The π population of C2 in thiopyrylium from density matrices under an energy cap

Thiopyrylium, C₅H₅S⁺, is the planar ring S–CH–CH–CH–CH–CH, numbered 1 to 6 in that order. The ring atoms lie on a circle in the yz plane, with z pointing from its centre to S1 and numbers increasing from +z towards +y, and outside bonds are radial. Its bonds, and their symmetric copies, are S1–C2 = 1.69, C2–C3 = 1.39, C3–C4 = 1.40 and C–H = 1.09 Å. Ĥ is the Coulomb Hamiltonian of 6 π electrons (44 more are frozen) in 6 orbitals: π₁² π₂² π₃² of Hartree–Fock (RHF) in cc-pVDZ, and the 3 virtual π combinations closest to the STO-3G space. Its rounded integrals define a finite-basis problem, not the continuum one. Energies are in mEh, with totals counted from E(RHF) = −589.526 Eh. The Fock levels are π₁ −734 (33% on S1), π₂ −587 (40% on S1), π₃ −575 (28% each on C2 and C6), π₄ −97 (29% on C4), π₅ 9 (28% each on C3 and C5) and π₆ 198 (30% on C4). Percentages are uncertified weights of orbitals on atoms and, below, of vectors in excitations i → a of the RHF determinant (only the largest are listed).

ψ is the lowest of 95 ¹A₁ states (in C₂v), and A is the π population of C2, the number of electrons in its atomic orbital, averaged over its C₂v images. Operators are projected on these states. Atomic orbitals are the valence STO-3G functions, projected on the active orbitals and Löwdin-orthogonalized. Enclose ⟨A⟩ in ψ by semidefinite programs over the 204 elements of the one- and two-electron density matrices, given the electron number N, the spin S and an upper bound U on the energy. Bounds are rounded outwards. Widths are taken from the printed bounds; other table entries, intermediate steps and diagnostics use unrounded values.

The one-electron matrix of A has the rounded eigenvalues 0 (×4), 0.5 (×2). Filling the unrounded ones from either end with 3 pairs gives A₋ = 0 ≤ A ≤ A₊ = 2. Shell by shell, RHF gives 2×0.1663 (π₁) + 2×0.0069 (π₂) + 2×0.2840 (π₃) ≈ 0.914. Every state has ⟨O†O⟩ ≥ 0 for O ~ aa (D), a†a† (Q) and a†a (G), and ⟨O†O + OO†⟩ ≥ 0 for aaa (T1) and a†aa (T2). For O ~ a†a that keep its spin and spatial symmetry, the eigenstate ψ also obeys 7 Brillouin equations ⟨[Ĥ, O]⟩ = 0 (B) and, being the lowest, stability, ⟨[O†, [Ĥ, O]]⟩ ≥ 0 (St). So ⟨A⟩ lies between the extremes of A over all density matrices that pass these tests and have ⟨Ĥ⟩ ≤ U; no gap is needed. With U = −61.16, from full CI, verified dual solutions give these intervals, whose widths are in units of 0.0277, the distance from RHF's 0.9144 to the uncertified true 0.9421:
conditions | largest block | seconds | energy ≥ | ⟨A⟩ | width
D and occupations ≤ 2 | 13 | 0.10 | −989 | [A₋, A₊] | 72
DQ | 13 | 0.13 | −292 | [0.60, 1.33] | 26
DQG | 20 | 0.26 | −72 | [0.81, 1.08] | 9.7
DQG + B | 20 | 0.25 | −72 | [0.906, 0.987] | 2.9
DQG + T1 + T2 | 112 | 4.2 | −61.51 | [0.918, 0.967] | 1.8
DQG + T1 + T2 + B | 112 | 4.1 | −61.51 | [0.935, 0.950] | 0.54

B removes 70% of the DQG width. It cannot raise the energy bound, since the relaxed set is closed under orbital rotations. T1 and T2 take the distance from that bound to U from 10.84 to 0.35, for which a square-root law predicts a width of 0.27×√(0.35/10.84) ≈ 0.049; it is 0.049. Keeping occupations between 0 and 2, DQG + B gives [0.88, 1.01] without D, [0.90, 1.01] without Q and [0.75, 1.20] without G.

On states of this N and S, with the squares O†O sorted by O's spin, the DQG certificates read, with rounded multipliers, A − 0.81 ⪰ 0.00623(U − Ĥ) + squares, whose mean in ψ includes 31% from singlet G, 30% from triplet G and 18% from singlet Q; and 1.08 − A ⪰ 0.00615(U − Ĥ) + squares, whose mean in ψ includes 31% from singlet G, 30% from triplet G and 18% from singlet Q. DQG's extreme one-electron density matrices (uncertified) differ most in:
element | of A | at the minimum | in ψ | at the maximum
π₃–π₅ | 0.248 | −0.124 | 0.017 | 0.153
π₁–π₄ | 0.194 | −0.089 | 0.021 | 0.128
π₂–π₄ | 0.04 | −0.014 | 0.051 | 0.110
π₁–π₆ | 0.129 | −0.030 | 0.005 | 0.058
The minimum has |⟨[Ĥ, O]⟩| = 150 for the rotation of π₃ into π₅, and a violated doublet T2 condition, led by a†(π₄) a(π₆) a(π₃). The maximum has |⟨[Ĥ, O]⟩| = 140 for the rotation of π₃ into π₅, and a violated doublet T2 condition, led by a†(π₄) a(π₆) a(π₃).

Looser caps give these intervals, beside the extremes over genuine states under the same cap:
cap U | all ¹A₁ states (uncertified) | DQG | DQG + B | DQG + B + St
none | – | [A₋, A₊] | [0.11, 1.86] | [0.47, 1.53]
0 (RHF) | [0.62, 1.26] | [0.60, 1.29] | [0.84, 1.07] | [0.84, 1.07]
−58.1 (CISD) | [0.87, 1.01] | [0.79, 1.10] | [0.901, 0.993] | [0.901, 0.993]
−61.16 (full CI) | [0.9387, 0.9455] | [0.81, 1.08] | [0.906, 0.987] | [0.906, 0.987]

Under the RHF and CISD caps, DQG + B gives a narrower interval than perfect knowledge of which density matrices belong to states would. With no cap, B and St leave 53% of DQG's interval, and B alone 88%. The RHF value, 0.9144, is first excluded by DQG + T1 + T2, and DQG + T1 + T2 + B proves that correlation in this space raises ⟨A⟩ by 0.020 to 0.036.